The transverse-field Ising model on a tube of 3 stacked pentagons, at Γ = 0.5

With Pauli matrices on 15 sites, H = C − Γ Σ Xᵢ and C = Σ J ZᵢZⱼ over 25 bonds:
J = 2 on 1–6, 2–7, 3–8, 4–9, 5–10, 6–11, 7–12, 8–13, 9–14, 10–15
J = 1 on 1–2, 1–5, 2–3, 3–4, 4–5, 11–12, 11–15, 12–13, 13–14, 14–15
J = −1 on 6–7, 6–10, 7–8, 8–9, 9–10
Bound the lowest energy E₀.

Bounds are rounded outwards (lower ones down, upper ones up), and the values g(b) are rounded down before they are summed. Errors come from the printed bounds.

C is least, −23, in 10 configurations, such as {1,3,7,9,10,11,13} down, which frustrates 4–5, 6–7, 6–10, 7–8, 8–9, 14–15. So −23 − 15×0.5 = −30.5 ≤ E₀ ≤ −23. Give each site half of its bonds' energy, of size at most ½Σ|J|. Xᵢ anticommutes with that, so E₀ ≥ −10×√(0.5² + 2²) − 5×√(0.5² + 3²) ≥ −35.823. That ignores frustration. Sharing out only 0.2C, and bounding the rest by C's minimum, E₀ ≥ −0.8×23 − 10×√(0.5² + 0.4²) − 5×√(0.5² + 0.6²) ≥ −28.709.

No off-diagonal element is positive, so E₀ ≥ min Hψ/ψ over configurations, for any ψ > 0 (Barta). Take ψ = r^(C/2) with r = 0.63. If flipping site i raises C by 2bᵢ, then Hψ/ψ = Σ g(bᵢ) with g(b) = −b/2 − 0.5×0.63ᵇ, which is at least −3.032 at b = 6, −2.079 at 4, −1.199 at 2, −0.5 at 0, −0.26 at −2, −1.175 at −4, −4.997 at −6. The worst configuration at each value of C:
C | configurations | down spins of the worst | Hψ/ψ
−23 | 10 | {1,3,7,9,10,11,13} | 8g(4) + 7g(2) ≥ −25.025
−19 | 170 | {1,3,6,7,9,10,11,13} | g(6) + 6g(4) + 5g(2) + 2g(0) + g(−2) ≥ −22.761
−15 | 1002 | {1,3,7,9,11,13} | 7g(4) + 5g(2) + 2g(−2) + g(−4) ≥ −22.243
−11 | 2730 | {1,3,6,9,10,11,13} | g(6) + 4g(4) + 4g(2) + 4g(0) + 2g(−4) ≥ −20.494
−7 | 4590 | {1,7,8,10,11} | 4g(4) + 6g(2) + 2g(0) + 2g(−4) + g(−6) ≥ −23.857
−3 | 6180 | {1,6,7,8,10,11} | g(6) + 2g(4) + 4g(2) + 4g(0) + g(−2) + 2g(−4) + g(−6) ≥ −21.593
1 | 6660 | {1,3,6,9,11,13} | 3g(4) + 3g(2) + 4g(0) + 2g(−2) + g(−4) + 2g(−6) ≥ −23.523
5 | 5444 | {1,3,4,6,9,11,13} | 2g(4) + 2g(2) + 5g(0) + 3g(−2) + g(−4) + 2g(−6) ≥ −21.005
9 | 3670 | {1,3,6,8,9,11,13} | g(4) + 2g(2) + 6g(0) + 2g(−2) + g(−4) + 3g(−6) ≥ −24.163
13 | 1810 | {1,3,4,6,8,11,13} | g(2) + 7g(0) + 3g(−2) + g(−4) + 3g(−6) ≥ −21.645
17 | 450 | {1,3,6,8,11,13} | 6g(0) + 4g(−2) + 2g(−4) + 3g(−6) ≥ −21.381
21 | 50 | {1,6,11} | 2g(0) + 6g(−2) + 6g(−4) + g(−6) ≥ −14.607
25 | 2 | {} | 5g(−2) + 10g(−4) ≥ −13.05
So Barta's bound is E₀ ≥ −25.025.

The eigenvector certifies −23.75151 ≤ E₀ ≤ −23.75150. It has mean X ≈ 0.21, and weight ≈ 0.84 on the 10 minima of C. Optimized Barta and Rayleigh bounds, with sizes counted after symmetry, and errors from that upper end relative to the 0.7515 that it gains below −23:
  log ψ ∝ C (1 parameter): −24.993 (165%) and −23.291 (61%)
  a weight per bond (3 parameters): −24.456 (94%) and −23.522 (31%)
  + ZᵢZⱼ at distance 2 (7 parameters, 0.1 s): −23.913 (21%) and −23.680 (9.5%)
  + all ZᵢZⱼ (10 parameters): −23.886 (18%) and −23.683 (9.1%)
  + any function of each bᵢ (14 parameters, 0.2 s): −23.823 (9.5%) and −23.7442 (0.97%)
Minimizing ⟨H⟩ subject only to ⟨O†O⟩ ≥ 0 needs no enumeration. It gives −25.512 (234%; 32 moments) with O spanned by 1 and single Paulis, −25.054 (173%; 70 moments) with bond ZZ too and −24.595 (112%; 445 moments, 1 s) with all bond strings.

The two simple lower bounds at other fields, each retuned, with wC shared out among the sites and the rest bounded by C's minimum:
Γ | w | anticommutation ≥ | r | Barta ≥ | E₀ ≤
0.25 | 0.1 | −25.86 | 0.552 | −23.72 | −23.17
1 | 0.35 | −34.41 | 0.7142 | −28.66 | −26.23
3 | 1 | −57.27 | 0.8586 | −51.53 | −49.36
10 | 1 | −154.19 | 0.9517 | −152.16 | −151.36